Hydrogen in a spherical cavity: hypervirial bounds

In atomic units, H = −½∇² − 1/r acts in the 3D continuum region r < 2, with ψ = 0 at r = 2. Use moments of the density to locate E, the second level with ℓ = 2, and its force on the wall at r = R = 2, meaning −∂E/∂R at fixed potential. Levels are counted within that sector.

Bounds, including intermediate ones, are rounded outwards (lower ones down, upper ones up). Gaps come from the printed numbers.

With r = 2x and e = 8E, u = r × (radial function) obeys −u″ + Qu = eu, where Q = 6/x² − 4/x. Let ∫u² dx = 1 and w = u′(1)². For g(0) = 0, the commutator with g∂ + ∂g gives ⟨Dg⟩ = g(1)w, where Dg = ½g‴ + 2(e − Q)g′ − Q′g. So
  g = x: w = 2e + 4⟨1/x⟩
  g = x²: w = 4e⟨x⟩ − 12⟨1/x⟩ + 12
  g = x³: w = 6e⟨x²⟩ − 21 + 20⟨x⟩
  g = x⁴: w = 8e⟨x³⟩ − 24⟨x⟩ + 28⟨x²⟩
  g = x⁵: w = 10e⟨x⁴⟩ − 18⟨x²⟩ + 36⟨x³⟩
  g = x⁶: w = 12e⟨x⁵⟩ + 44⟨x⁴⟩
  g = x⁷: w = 14e⟨x⁶⟩ + 33⟨x⁴⟩ + 52⟨x⁵⟩
  g = x⁸: w = 16e⟨x⁷⟩ + 84⟨x⁵⟩ + 60⟨x⁶⟩
If Dg > 0 inside and g(1) ≤ 0, the two sides have opposite signs, so no level has that e. Dg is linear in e, so checking two energies excludes all between. The windows below are placed knowing the levels, from local-energy bounds.

g = 2x − 33x² + 238x³ − 906x⁴ + 1878x⁵ − 2117x⁶ + 1218x⁷ − 280x⁸ has g(1) = 0 and
  x·Dg = e(4x − 132x² + 1428x³ − 7248x⁴ + 18780x⁵ − 25404x⁶ + 17052x⁷ − 4480x⁸) + 404 − 5394x + 26504x² − 59172x³ + 67608x⁴ − 52954x⁵ + 39816x⁶ − 16800x⁷.
At e = 39 that is 404 − 5238x + 21356x² − 3480x³ − 215064x⁴ + 679466x⁵ − 950940x⁶ + 648228x⁷ − 174720x⁸, which stays above 1.9 on 0 < x < 1, coming closest near x = 0.22.
At e = 48 that is 404 − 5202x + 20168x² + 9372x³ − 280296x⁴ + 848486x⁵ − 1179576x⁶ + 801696x⁷ − 215040x⁸, which stays above 1.1 on 0 < x < 1, coming closest near x = 0.23.
This excludes 39 ≤ e ≤ 48.

g = 5x − 74x² + 476x³ − 1545x⁴ + 2263x⁵ − 4647x⁷ + 6379x⁸ − 3648x⁹ + 791x¹⁰ has g(1) = 0 and
  x·Dg = e(10x − 296x² + 2856x³ − 12360x⁴ + 22630x⁵ − 65058x⁷ + 102064x⁸ − 65664x⁹ + 15820x¹⁰) + 908 − 10884x + 46600x² − 83994x³ + 81468x⁴ − 153351x⁵ + 294192x⁶ − 186348x⁷ − 48732x⁸ + 60116x⁹.
At e = 53 that is 908 − 10354x + 30912x² + 67374x³ − 573612x⁴ + 1046039x⁵ + 294192x⁶ − 3634422x⁷ + 5360660x⁸ − 3420076x⁹ + 838460x¹⁰, which stays above 0.58 on 0 < x < 1, coming closest near x = 0.50.
At e = 60 that is 908 − 10284x + 28840x² + 87366x³ − 660132x⁴ + 1204449x⁵ + 294192x⁶ − 4089828x⁷ + 6075108x⁸ − 3879724x⁹ + 949200x¹⁰, which stays above 0.54 on 0 < x < 1, coming closest near x = 0.78.
This excludes 53 ≤ e ≤ 60.

Local-energy bounds show that the second level is the only one between e = 60 and 109, with the next Δ ≈ 68.0 higher. For each degree of g, linear programs extend chains of excluded windows inwards from those two values until the steps become small, each aimed part of the way to the known level and checked exactly. On what is left, any g with g(1) = 1 puts w between the extremes of Dg.
degree | new windows | e ≥ | e ≤ | gap/Δ | w ≥ | w ≤ | seconds
4 | 0 | 60 | 109 | 0.72 | – | – | 0.05
6 | 0 | 60 | 109 | 0.72 | – | – | 0.07
8 | 0 | 60 | 109 | 0.72 | – | – | 0.09
10 | 6 | 67 | 109 | 0.62 | – | – | 0.2
12 | 15 | 73.0 | 78.0 | 0.074 | 154.4 | 164.2 | 0.6
14 | 9 | 74.22 | 74.80 | 0.0085 | 156.7 | 157.9 | 0.5
16 | 14 | 74.492 | 74.546 | 7.9e-4 | 157.24 | 157.36 | 0.9
The best of these give 9.3115 ≤ E ≤ 9.3183, and the force w/(2R³) = w/16 lies between 9.8275 and 9.8350.

The eigenfunction has e ≈ 74.5, ⟨1/x⟩ ≈ 2.066, ⟨x⟩ ≈ 0.5706 and ⟨x²⟩ ≈ 0.3733 (uncertified), so the first relation reads w ≈ 149.0 + 8.3 ≈ 157.